Umbrella motion of phosphine

Let x measure the pyramidal distortion at P in phosphine (SMILES P), as mass-weighted distance from planarity along a relaxed path, in units of 1.3 √u Å. In cm⁻¹, on the whole line,

H = −9.97 d²/dx² + V, V = −24370x² + 12340x⁴.

V was fitted to CCSD(T)/def2-TZVPP energies for |x| ≤ 1.1 (rms error 300 cm⁻¹); the rounded numbers define H. Bound the lowest even and odd levels, E₀ and E₁, and their difference δ. All claims are about this model, not about experiment.

Bounds, including derived ones and any figure marked "at most", are rounded outwards (lower ones down, upper ones up). Ratios and the percentage come from the printed numbers.

V has minima of −12031.9 at x = ±0.994, with harmonic quantum 1394. A tangent to V as a function of x² is an oscillator that lies under it:

V ≈ −12034.4 + 2.4872x² + 12340(x² − 0.98754)².

Dropping the last term gives E₀ ≥ −12030, from −12034.4 + √(9.97·2.4872). That falls short of the best upper bound below by 99.7% of the zero-point energy, 691.9. The tangent at x² = 0.9884 gives E₁ ≥ −12010, from −12055.4 + 3√(9.97·23.712).

Bazley and Fox keep part of what was dropped: R² ≥ RPR for any projector P. For that take

V = −35662.6 + 17586x² + 12340(x² − 1.7)².

Its oscillator has states |n⟩ at −35662.6 + 418.727(2n + 1), and R = x² − 1.7 has ⟨n|R|n⟩ = 0.01191(2n + 1) − 1.7 and ⟨n + 2|R|n⟩ = 0.01191√((n + 1)(n + 2)). The rest of V is 12340R². With P on the first N states of a given parity, only finitely many levels move. For N = 1, R|0⟩ = −1.688|0⟩ + 0.01684|2⟩, so the even block is

[−79.0, −350.7; −350.7, −33565.5],

with lowest eigenvalue at least −33570; the first unmoved even level is −31890. The smaller of the two bounds E₀, and is still below the tangent bound. Upper ends in the table are Ritz values in the same N + 1 states.

The width, and δ, are taken from the bounds on E₀ and E₁ before rounding.

N | E₀ | width of E₀ | δ | time
1 | [−33570, −909] | 33000 | ≤ 33000 | 10 ms
8 | [−21880, −9062] | 13000 | ≤ 13000 | 20 ms
16 | [−11341.3, −11339.6] | 1.6 | ≤ 1.4 | 30 ms
24 | [−11339.98832, −11339.98831] | 1.3×10⁻⁶ | ≤ 1.2×10⁻⁶ | 40 ms
32 | [−11339.98832, −11339.98831] | 6.0×10⁻¹³ | ≤ 5.8×10⁻¹³ | 50 ms
40 | [−11339.98832, −11339.98831] | 5.8×10⁻¹⁹ | [2.6174×10⁻¹⁶, 2.6264×10⁻¹⁶] | 70 ms
48 | [−11339.98832, −11339.98831] | 2.0×10⁻²⁴ | [2.62103×10⁻¹⁶, 2.62104×10⁻¹⁶] | 90 ms

The two brackets separate at N = 40. At N = 16 the lower bound on E₀ is off by at most 1.4 and the upper one by at most 0.39. The last row also gives E₂ in [−9977.2763, −9977.2762] and E₃ in [−9977.2763, −9977.2762]. Since E₀ < V(0) = 0, the ground state of phosphine dips at planarity; the higher eigenvalues of the last row's matrices show that exactly 20 levels lie below the barrier. The splitting is 7.8576×10⁻⁶ to 7.8577×10⁻⁶ Hz. The semiclassical estimate 1394·exp(−42.012)/√(eπ) = 2.71×10⁻¹⁶, with the barrier integral at the harmonic level, is 1.03 times δ.

With the same V and other masses, and R chosen afresh for each:

change | kinetic coefficient | N | E₀ | δ | lower end/2.62103×10⁻¹⁶
D for H throughout | 5.39 | 60 | [−11522.2, −11522.1] | [1.4361×10⁻²³, 1.4363×10⁻²³] | 5.48×10⁻⁸
T for H throughout | 3.87 | 70 | [−11599.7, −11599.6] | [1.6771×10⁻²⁸, 1.6772×10⁻²⁸] | 6.40×10⁻¹³

Gaps and ratios use the printed bounds unless stated. Intermediate decimals and uncertified values are each rounded from full precision. The final bounds are the row N = 48, and the worked block is the row N = 1.